Onsager's bound for 56 line charges in a round harmonic trap

56 classical line charges (or point vortices) move in a plane: 40 of kind A (charge q = 2, stiffness s = 1), 12 of kind B (charge q = 1, stiffness s = 2) and 4 of kind C (charge q = 3, stiffness s = 4). A pair at distance r has the energy −qq′ ln r, and the trap gives each particle qsρ²/2, where ρ is its distance from the centre. A charge 4 of the same sign is fixed at the centre. Enclose the lowest energy E₀.

Bounds are rounded outwards (lower ones down, upper ones up). Percentage gaps come from the printed bounds.

Onsager's idea is to smear each charge over a disc of radius a. By Newton's theorem that can only lower the repulsions, and it adds the self-energy q²(1/8 − ½ ln a). The result is a charged fluid, whose energy is convex in its density, so it can't lie below the fluid's equilibrium.

The fluid. A layer that encloses the charge y balances at ρ² = y/s, and adds (y/2)(1 − ln(y/s)) per unit charge, whose integral is y²(3/8 − ¼ ln(y/s)). Stiffer kinds lie inside, with empty gaps between them.
kind | y | ρ | energy
C | 4 to 16 | 1 to 2 | 1.277
B | 16 to 28 | 2.828 to 3.742 | −186.171
A | 28 to 108 | 5.292 to 10.392 | −8919.983
The total is −9104.877.

Smearing also raises a particle's trap energy by (1/4)qsa². The two costs are least at a² = q/s, when the disc has the fluid's density, and then total q²(3/8 − ½ ln a). The table uses the unrounded a.
kind | a | cost each | cost in all
A | 1.4142 | 0.80685 | 32.274
B | 0.7071 | 0.54829 | 6.579
C | 0.866 | 4.02228 | 16.089
Subtracting 54.942 gives E₀ ≥ −9159.82.

The best of 300 numerical descents gives −9159.82 ≤ E₀ ≤ −9156.21. Its particles lie at these ρ:
kind | fluid | crystal | 2a | median distance to the nearest particle of any kind
A | 5.29–10.39 | 17 at 6.62–6.65, 23 at 9.15–9.18 | 2.83 | 2.48
B | 2.83–3.74 | 12 at 3.22–3.30 | 1.41 | 1.60
C | 1.00–2.00 | 4 at 1.46 | 1.73 | 1.95

Overlapping discs account for 4.0% of the gap (uncertified, from unrounded values): 60 AA pairs within 2.83, the closest at 2.43. The rest is the smeared crystal's energy above the fluid's. Relative to Σq² = 208, the gap is 1.7%. Other shapes, each at its best size, do no better:
smearing | lower bound | gap
hollow rings | −9169.9 | 6.6%
Gaussian clouds | −9163.84 | 3.7%
discs of one radius, 1.17 | −9166.6 | 5.0%